Temple and Schur bounds for Ni₄ as a triangle with a dangling site

All 4 sites are Ni²⁺ (s = 1). H = Σ J Sᵢ·Sⱼ over 4 bonds (model values, cm⁻¹):
J = 20 on 1–2, 1–3
J = 18 on 2–3
J = −3 on 3–4
Bound E(S), the lowest energy of total spin S, and find the ground state's spin.

Bounds are rounded outwards (lower ones down, upper ones up), and the terms of Schur's sum are rounded up. Errors and differences come from the printed numbers.

With S(…) summing spins, H is H₀ = 18 S₂·S₃ + 20 S₁·S(2,3) plus V = −3 S₃·S₄. If S(2,3) and S(1,2,3) have spins a and b, H₀ has Kambe's levels ε = −a(a+1) + 10 b(b+1) − 56. Also −3 S₃·S₄ ≥ −3×1×1 = −3.

By Weyl, a sector's nth level is at least its nth ε − 3; ρ is this bound for n = 2. Its first Kambe state has ⟨H⟩ = η ≥ E, where each bond of V adds J × projection factors × the dot product of the groups it joins. V's squared elements w to other states follow from 6j symbols, and only nonzero ones are listed. Temple gives E ≥ η − Σw/(ρ − η) if η < ρ. The Schur complement gives E ≥ L if L < ρ and Σ w/(ε − 3 − L) ≤ η − L.

S = 1, 6 multiplets: (a, b) = (1, 0) at ε = −58, (2, 1) at −42, (1, 1) at −38, (0, 1) at −36, …
  η = −58 + 0 = −58, and ρ = −45.
  To (2, 1) at −42: w = 3²×5/9 = 5
  To (1, 1) at −38: w = 3²×1/3 = 3
  To (0, 1) at −36: w = 3²×4/9 = 4
  Temple: E ≥ −58 − 12/13 ≥ −58.924.
  Schur: L = −58.736 works, as 5/13.736 + 3/17.736 + 4/19.736 ≤ 0.3641 + 0.1692 + 0.2027 = 0.736 ≤ 0.736.

S = 2, 6 multiplets: (a, b) = (2, 1) at ε = −42, (1, 1) at −38, (0, 1) at −36, (2, 2) at −2, …
  η = −42 − 3×(3/4) = −44.25, and ρ = −41.
  To (1, 1) at −38: w = 3²×5/48 = 0.9375
  To (2, 2) at −2: w = 3²×27/80 = 3.0375
  To (1, 2) at 2: w = 3²×1/80 = 0.1125
  Temple: E ≥ −44.25 − 4.0875/3.25 ≥ −45.508, worse than Weyl's −45.
  Schur: L = −44.591 works, as 0.9375/3.591 + 3.0375/39.591 + 0.1125/43.591 ≤ 0.2611 + 0.0768 + 0.0026 = 0.3405 ≤ 0.341.

S = 0, 3 multiplets: (a, b) = (2, 1) at ε = −42, (1, 1) at −38, (0, 1) at −36.
  η = −42 − 3×(3/4)×(−2) = −37.5, and ρ = −41.
  To (1, 1) at −38: w = 3²×5/12 = 3.75
  Temple fails, as η ≥ ρ.
  Schur: L = −41.861 works, as 3.75/0.861 ≤ 4.3555 ≤ 4.361.

Diagonalization certifies −58.58003 ≤ E(1) ≤ −58.58002. Errors from that upper end, relative to η − E ≈ −58 + 58.58002 = 0.58002, with Schur and Ritz keeping the lowest Kambe states exactly:
  Weyl: ≥ −61 (417%)
  Temple: ≥ −58.924 (59%)
  1 state: ≥ −58.736 (27%), ≤ −58 (100%)
  2 states: ≥ −58.662 (14%), ≤ −58.269 (54%)
  3 states: ≥ −58.603 (4.0%), ≤ −58.429 (26%)
  5 states: ≥ −58.58006 (<0.01%), ≤ −58.57976 (0.045%)
Second-order perturbation theory, −58 − 5/16 − 3/20 − 4/22 ≈ −58.644, is too low by 11% of η − E.

For other spins Weyl gives E(3) ≥ −5 from (2, 2), E(4) ≥ 55 from (2, 3). So S = 1 is lowest, by between −44.591 + 58.58002 = 13.98902 and −44.25 + 58.58003 = 14.33003 cm⁻¹.